Proving the ground-state spin of a linear bridge between formally t₂g¹ and t₂g² ions as the hopping varies

The cluster has eight orbitals and seven electrons, with model parameters in eV:
- ions A and B: orbitals xz, yz and xy at ε = 0.3, with xy raised by 1; U = 4, J = 0.8
- ligand L: orbitals x and y at ε = 0; no interaction
Each atom has Σ εᵢnᵢ + U Σ nᵢ↑nᵢ↓, plus Kanamori's (U − 5J/2)nᵢnⱼ − 2J Sᵢ·Sⱼ + J(c†ᵢ↑c†ᵢ↓cⱼ↓cⱼ↑ + h.c.) for each pair of its orbitals. The hopping −t Σσ (c†ᵢσ cⱼσ + h.c.) has t = 0.9 for A(xz)–L(x), A(yz)–L(y), B(xz)–L(x) and B(yz)–L(y).

Let H(λ) be this Hamiltonian with every hopping multiplied by λ. E(S) is the finite model's lowest energy with seven electrons and total spin S. Which spin is lowest at each point of 1 ≤ λ ≤ 2.4?

Lower bounds are rounded down, intervals where the spin is proved are rounded inwards, and those that contain a crossing outwards. Percentages come from the printed intervals.

Values on a grid prove nothing in between, but each E is a minimum of functions linear in λ, and so is concave. It therefore lies above the chord through any two lower bounds, between their points, and below the straight line ⟨H(λ)⟩ of any one trial state, whose slope is that state's hopping energy per unit λ. The lower bounds below come from verified Cholesky factorizations (the numbers of multiplets are 2352 for S = 1/2 and 1344 for S = 3/2; 24 s in all), and the lines from the lowest state at each point, rounded upwards.

λ | E(1/2) ≥ | line above E(1/2) | E(3/2) ≥ | line above E(3/2) | other spins ≥
1 | 1.3044 | 3.4482 − 2.1436λ | 1.2267 | 3.3695 − 2.1426λ | 4.1639
1.25 | 0.7219 | 3.8614 − 2.5115λ | 0.6588 | 3.6472 − 2.3906λ | 4.0379
1.5 | 0.0510 | 4.3271 − 2.8506λ | 0.0355 | 3.9181 − 2.5882λ | 3.8895
1.555 | −0.1077 | 4.4349 − 2.9212λ | −0.1079 | 3.9764 − 2.6265λ | 3.8541
1.6 | −0.2404 | 4.5242 − 2.9778λ | −0.2268 | 4.0238 − 2.6565λ | 3.8244
1.7 | −0.5444 | 4.7252 − 3.0996λ | −0.5076 | 5.682 − 3.6408λ | 3.7563
1.77 | −0.7642 | 4.8674 − 3.1816λ | −0.7645 | 5.7806 − 3.6977λ | 3.7069
1.8 | −0.8602 | 4.9285 − 3.2158λ | −0.8758 | 5.8225 − 3.7211λ | 3.6854
2.4 | −2.9714 | 6.1121 − 3.7847λ | −3.2287 | 6.598 − 4.0944λ | 1.9623

The lines above E(3/2) from λ = 1.8 and 2.4 meet at λ ≈ 2.07742, at a height of −1.9078. The nearest rival chord, under E(1/2), is at −1.8363 there and clears both ends too, so S = 3/2 on that whole interval. Between λ = 1.5 and 1.555, the chord under E(1/2) minus the line 3.9181 − 2.5882λ above E(3/2) goes from 0.0152 to −0.001149, which gives S = 3/2 from 1.5 up to 1.551. Between λ = 1.7 and 1.77, the chord under E(3/2) minus the line 4.7252 − 3.0996λ above E(1/2) goes from 0.03652 to −0.003408, which gives S = 1/2 from 1.7 up to 1.764. The points were chosen one at a time, each near the middle of a long stretch that was still open. Using every interval's chords and the lines from its two ends, they decide this much:

point added | proved | share of the range left open
1 and 2.4 | S = 3/2 on (1, 1.08) and (2.16, 2.4) | 77%
1.5 | S = 3/2 on (1, 1.21), (1.32, 1.51) and (2.06, 2.4) | 47%
1.8 | S = 3/2 on (1, 1.21), (1.32, 1.53) and (1.78, 2.4) | 26%
1.6 | S = 3/2 on (1, 1.21), (1.32, 1.54) and (1.78, 2.4); S = 1/2 on (1.57, 1.65) | 19%
1.7 | S = 3/2 on (1, 1.212), (1.314, 1.546) and (1.773, 2.4); S = 1/2 on (1.563, 1.765) | 9.1%
1.25 | S = 3/2 on (1, 1.546) and (1.773, 2.4); S = 1/2 on (1.563, 1.765) | 1.8%
1.555 | S = 3/2 on (1, 1.5553) and (1.7729, 2.4); S = 1/2 on (1.5562, 1.7659) | 0.56%
1.77 | S = 3/2 on (1, 1.5553) and (1.7698, 2.4); S = 1/2 on (1.5562, 1.769) | 0.12%

The quartet and the doublet cross somewhere in 1.5553 ≤ λ ≤ 1.5562. At λ = 1.555 their lines' slopes are −2.6265 and −2.9212, so raising λ favours the doublet. The doublet and the quartet cross somewhere in 1.7690 ≤ λ ≤ 1.7698. At λ = 1.77 their lines' slopes are −3.1816 and −3.6977, so raising λ favours the quartet.